Squares of spin sums for a Heisenberg magnet on a sawtooth ring of three triangles

Site i has spin sᵢ and spin vector Sᵢ (ħ = 1). Enclose the lowest eigenvalue E₀ of
  (a) H = 3S₁·S₂ + 2S₁·S₃ + 2S₁·S₅ + 3S₁·S₆ + 3S₂·S₃ + 3S₃·S₄ + 2S₃·S₅ + 3S₄·S₅ + 3S₅·S₆, with spin 5/2 on sites 1, 3 and 5; 2 on sites 2, 4 and 6
  (b) H = S₁·S₂ + 2S₁·S₃ + 2S₁·S₅ + S₁·S₆ + S₂·S₃ + S₃·S₄ + 2S₃·S₅ + 2S₄·S₅ + 2S₅·S₆, with all spins 2

Bounds are rounded outwards (lower ones down, upper ones up). Percentages come from the rounded numbers as printed, and those for product states are rounded up.

(a) Each Sᵢ² is a number, so any diagonal may be added to the matrix of couplings. The diagonal (4, 9/2, 4, 9/2, 4, 9/2) makes it positive semidefinite:
  2H + 4S₁² + (9/2)S₂² + 4S₃² + (9/2)S₄² + 4S₅² + (9/2)S₆² = (1/2)(2S₁ + 3S₂ + 2S₃)² + (1/2)(2S₁ + 2S₅ + 3S₆)² + (1/2)(2S₃ + 3S₄ + 2S₅)².
So E₀ ≥ −[4·(35/4) + (9/2)·6 + 4·(35/4) + (9/2)·6 + 4·(35/4) + (9/2)·6]/2 = −93. Not every square can vanish:
  (2S₁ + 3S₂ + 2S₃)² ≥ 6. With A = S₁ + S₃ and B = S₂ it equals 6(A + B)² − 2A² + 3B², which is least when A + B, A and B have the spins 0, 2 and 2.
  (2S₁ + 2S₅ + 3S₆)² ≥ 6. With A = S₁ + S₅ and B = S₆ it equals 6(A + B)² − 2A² + 3B², which is least when the spins are 0, 2 and 2.
  (2S₃ + 3S₄ + 2S₅)² ≥ 6. With A = S₃ + S₅ and B = S₄ it equals 6(A + B)² − 2A² + 3B², which is least when the spins are 0, 2 and 2.
This adds [(1/2)·6 + (1/2)·6 + (1/2)·6]/2, and E₀ ≥ −177/2 = −88.5.

For an upper bound, take coherent spins in a plane, with sites 1 to 6 at 0°, 120°, 240°, 0°, 120°, 240°. Each bond gives its coupling times sᵢsⱼ times a cosine. Leaving out any zeros, ⟨H⟩ = 15·(−1/2) + (25/2)·(−1/2) + (25/2)·(−1/2) + 15·(−1/2) + 15·(−1/2) + 15·(−1/2) + (25/2)·(−1/2) + 15·(−1/2) + 15·(−1/2) = −255/4 = −63.75. For classical vectors of lengths sᵢ the same identity gives H ≥ −129/2, so no product state is more than 1.2% deeper.

To do better, take the state with
  S₂ + S₆ (spin 4) and S₁ coupled to spin 3/2 up, with scalar product −25/2 and ⟨S₁ᶻ⟩ = −3/2, ⟨S₂ᶻ⟩ = ⟨S₆ᶻ⟩ = 3/2
  S₄ and S₃ + S₅ (spin 5) coupled to spin 3 down, with scalar product −12 and ⟨S₃ᶻ⟩ = ⟨S₅ᶻ⟩ = −9/4, ⟨S₄ᶻ⟩ = 3/2
In a group of sites at its largest spin p, Sᵢ acts as sᵢ/p times the group's spin, and an inner bond gives sᵢsⱼ. The moments follow from a rule: if spins p and q are coupled to total spin S with Sᶻ = S, the first has the mean z component [S(S+1) + p(p+1) − q(q+1)]/(2S + 2). A bond between separate factors of the state gives ⟨Sᵢᶻ⟩⟨Sⱼᶻ⟩. This gives ⟨H⟩ = 3·(−25/4) + 2·(−3/2)·(−9/4) + 2·(−3/2)·(−9/4) + 3·(−25/4) + 3·(3/2)·(−9/4) + 3·(−6) + 2·(25/4) + 3·(−6) + 3·(−9/4)·(3/2) = −271/4 = −67.75.

Hence −88.5 ≤ E₀ ≤ −67.75, a gap of 31% of the trial energy's depth below the spectrum's mean (at 0). Numerically (uncertified) E₀ ≈ −81.7824, so the upper bound has 68% of the slack.

(b) The diagonal (5/2, 1, 5/2, 2, 5, 2) makes the couplings positive semidefinite:
  2H + (5/2)S₁² + S₂² + (5/2)S₃² + 2S₄² + 5S₅² + 2S₆² = (S₁ + S₂ + S₃)² + (1/2)(S₃ + 2S₄ + 2S₅)² + (S₁ + S₃ + S₅)² + (1/2)(S₁ + 2S₅ + 2S₆)².
So E₀ ≥ −[(5/2)·6 + 6 + (5/2)·6 + 2·6 + 5·6 + 2·6]/2 = −45. Also
  (S₃ + 2S₄ + 2S₅)² ≥ 2. With A = S₃ and B = S₄ + S₅ it equals 2(A + B)² − A² + 2B², which is least when the spins are 1, 2 and 1.
  (S₁ + 2S₅ + 2S₆)² ≥ 2. With A = S₁ and B = S₅ + S₆ it equals 2(A + B)² − A² + 2B², which is least when the spins are 1, 2 and 1.
This adds [(1/2)·2 + (1/2)·2]/2, and E₀ ≥ −44.

For an upper bound, take coherent spins in a plane, with sites 1 to 6 at 0°, 240°, 120°, 30°, 240°, 90°. Then ⟨H⟩ = 4·(−1/2) + 8·(−1/2) + 8·(−1/2) + 4·(−1/2) + 8·(−1/2) + 8·(−√3/2) + 8·(−√3/2) = −16 − 8√3 ≤ −29.8564. For classical vectors the same identity gives H ≥ −30, so no product state is more than 0.5% deeper.

To do better, take the state with
  S₄ + S₆ (spin 4) and S₅ coupled to spin 2 up, with scalar product −10 and ⟨S₄ᶻ⟩ = ⟨S₆ᶻ⟩ = 5/3, ⟨S₅ᶻ⟩ = −4/3
  the singlet S₁·S₃ = −6
  S₂ᶻ = 2
This gives ⟨H⟩ = 2·(−6) + 2·(−5) + 2·(−5) = −32.

Hence −44 ≤ E₀ ≤ −32, a gap of 38% of the trial energy's depth below the spectrum's mean (at 0). Numerically E₀ ≈ −37.0983, so the lower bound has 58% of the slack.